Error bounds on the quadrupole moment Θ_xx of sulfur trioxide

Sulfur trioxide, SO₃, is trigonal planar, in the yz plane with one bond along z. It has S–O = 1.45 Å. Ĥ is the Coulomb Hamiltonian of 10 electrons (30 more are frozen) in 9 orbitals: 5e′⁴ 1e″⁴ 1a₂′² of Hartree–Fock (RHF) in cc-pVDZ, and the span of their 4 most occupied MP2 natural virtuals. Its rounded integrals define a finite-basis problem, not the continuum one. Energies are in mEh, with totals counted from E(RHF) = −621.988 Eh. The Fock levels are 5e′ −604 (100% on O), 1e″ −557 (100% on O), 1a₂′ −530 (100% on O), 3a₂″ 163 (51% on O), 6a₁′ 333 (60% on O) and 6e′ 603. Percentages are uncertified weights of orbitals on sets of like atoms and, below, of vectors in excitations i → a of the RHF determinant (only the largest are listed).

ψ is the lowest of 1374 ¹A₁ states (in C₂v), and A is the quadrupole moment Θ_xx, ½Σq(3x² − r²) over all charges q, about the centre of nuclear charge (in ea₀²). Operators are projected on these states. Enclose ⟨A⟩ in ψ from the means E, a and standard deviations σ, Δ of Ĥ, A in trial states φ: the normalized Møller–Plesset wavefunctions through a given order. A sharp floor under the second level may be used. Bounds are rounded outwards. Widths are taken from the printed bounds; other table entries, intermediate steps and diagnostics use unrounded values.

As an exception, ratios quoted in the text come from the printed numbers. Bounds on sin θ are rounded up, and the worst-case cos θ down.

The one-electron matrix of A has the rounded eigenvalues 1.05, 1.93, 2.48 (×2), 2.54 (×2), 4.06 (×2), 4.18, and the nuclei and frozen electrons add −28.70. Filling the unrounded ones from either end with 5 pairs gives A₋ = −7.8 ≤ A ≤ A₊ = 6.1. Shell by shell, RHF gives −28.704 (nuclei and frozen electrons) + 4×3.993 (5e′) + 4×2.543 (1e″) + 2×4.175 (1a₂′) ≈ 5.79. The determinant's Δ² = 4×0.317² (5e′ → 6e′) ≈ 0.634², and its σ² = 408² is 20% 1e″ 1a₂′ → 3a₂″ 6e′, 20% 5e′ 1e″ → 3a₂″ 6e′ and 12% 1e″² → 3a₂″². The second ¹A₁ level (74% 1e″ → 3a₂″), rounded down, is β = 333. A verified Cholesky factorization of Ĥ − β plus a rank-one term proves that only ψ lies below it (this step needs the whole matrix, and is not timed below).

Write ψ = φ cos θ + χ sin θ, with χ ⊥ φ. Any admixture of levels above β adds to the spread of φ's energy, so (Temple, Eckart) tan θ ≤ σ/(β − E), which for order 1 is 140.3/(333 + 88.3): at worst, sin θ = 0.3160 and cos θ = 0.9487. If B ⪰ 0 has mean b in φ, Cauchy–Schwarz gives ⟨B⟩ ≥ ⟨ψ|B|φ⟩²/b ≥ (b cos θ − Δ sin θ)²/b for a positive bracket (Weinhold). Here a = 5.65 and Δ = 0.9162. For B = A + 7.8 the bracket is 13.45×0.9487 − 0.9162×0.3160 = 12.47, so ⟨A⟩ ≥ −7.8 + 12.47²/13.45 ≈ 3.7. For B = 6.1 − A the bracket is 0.45×0.9487 − 0.9162×0.3160 = 0.14, which adds next to nothing to A₊.

The same steps for each trial state, with the milliseconds taken to find it, give:
φ | dimension | ms | E | σ | a | Δ | sin θ ≤ | lower | upper
RHF | 1 | <0.1 | 0.0 | 408 | 5.79 | 0.634 | 0.775 | −3.0 | A₊
order 1 | 67 | 1 | −88.3 | 140 | 5.65 | 0.916 | 0.316 | 3.7 | A₊
order 2 | 720 | 2 | −95.4 | 34.4 | 5.60 | 0.973 | 0.0801 | 5.35 | 5.75
order 3 | 1328 | 3 | −95.9 | 11.2 | 5.58 | 0.997 | 0.0263 | 5.51 | 5.63
order 4 | 1374 | 4 | −96.0 | 3.97 | 5.570 | 1.01 | 0.00925 | 5.550 | 5.589
order 6 | 1374 | 5 | −96.0 | 0.522 | 5.5682 | 1.01 | 0.00122 | 5.5657 | 5.5707
order 8 | 1374 | 6 | −96.0 | 0.0775 | 5.56811 | 1.01 | 0.000181 | 5.56774 | 5.56848

The RHF value, 5.790445, is first excluded by order 2, and order 8 proves that correlation in this space lowers ⟨A⟩ by 0.22196 to 0.22271 ea₀². ⟨A⟩ is positive, as order 1 is the first to prove. The width at order 8 is 0.33% of 0.222, the distance from RHF's 5.790 to the uncertified true 5.568.

Diagonalization (uncertified) gives E₀ = −95.96 and ⟨A⟩ = 5.568093, and locates the slack. For some of the trial states, the table compares the bound on sin θ that an exact E₀ would allow with the true value, and then shows what the error χ is made of and how much it changes ⟨A⟩:
φ | E − E₀ | Eckart's √((E − E₀)/(β − E₀)) | true sin θ | χ | unsigned cosine of χ and (A − a)φ | linear term, sin 2θ ⟨χ, Aφ⟩ | ⟨A⟩ − a
order 1 | 7.7 | 0.14 | 0.063 | 31% triples | 0.53 | −0.062 | −0.077
order 2 | 0.55 | 0.036 | 0.019 | 30% doubles | 0.72 | −0.026 | −0.028
order 3 | 0.060 | 0.012 | 0.0061 | 27% doubles | 0.61 | −0.0073 | −0.0075
order 4 | 0.0075 | 0.0042 | 0.0021 | 29% doubles | 0.44 | −0.0019 | −0.0019
order 6 | 0.00014 | 0.00058 | 0.00031 | 40% doubles | 0.20 | −0.00012 | −0.00012

At order 2, the bound on sin θ is 4.2 times the truth: it allows for an error only 429 above E₀, while the root-mean-square excitation is 1850.

With order 8's sin θ ≤ 0.000181, other observables are bounded too:
observable | range | RHF | a | Δ | lower | upper
electric field gradient at O, Σq(3x² − r²)/r⁵ over all other charges q, about that nucleus, averaged over the 3 such atoms (in a.u.) | [−4.9, 8.1] | −0.0441 | −0.08348 | 0.604 | −0.08370 | −0.08325
electron repulsion, Σ1/r_ij over pairs of the 10 active electrons (in Eh) | [15.33, 19.72] | 16.0308 | 15.85997 | 0.404 | 15.85982 | 15.86012

Varying S–O, with new orbitals, order 8 gives:
S–O | β − E | σ | sin θ ≤ | range | a | Δ | lower | upper
1.30 Å | 593 | 0.0233 | 3.93×10⁻⁵ | [−6.4, 7.1] | 5.47503 | 0.870 | 5.47495 | 5.47510
1.45 Å | 429 | 0.0775 | 0.000181 | [−7.8, 6.1] | 5.56811 | 1.01 | 5.56774 | 5.56848
1.70 Å | 237 | 1.10 | 0.00466 | [−10.6, 5.8] | 5.248 | 1.40 | 5.234 | 5.261
2.00 Å | 179 | 3.74 | 0.0209 | [−15.7, 11.7] | 5.73 | 3.69 | 5.56 | 5.89
2.30 Å | 236 | 2.73 | 0.0116 | [−19.1, 24] | 5.54 | 5.07 | 5.42 | 5.67

So ⟨A⟩ is lower at 1.70 Å than at any other value shown.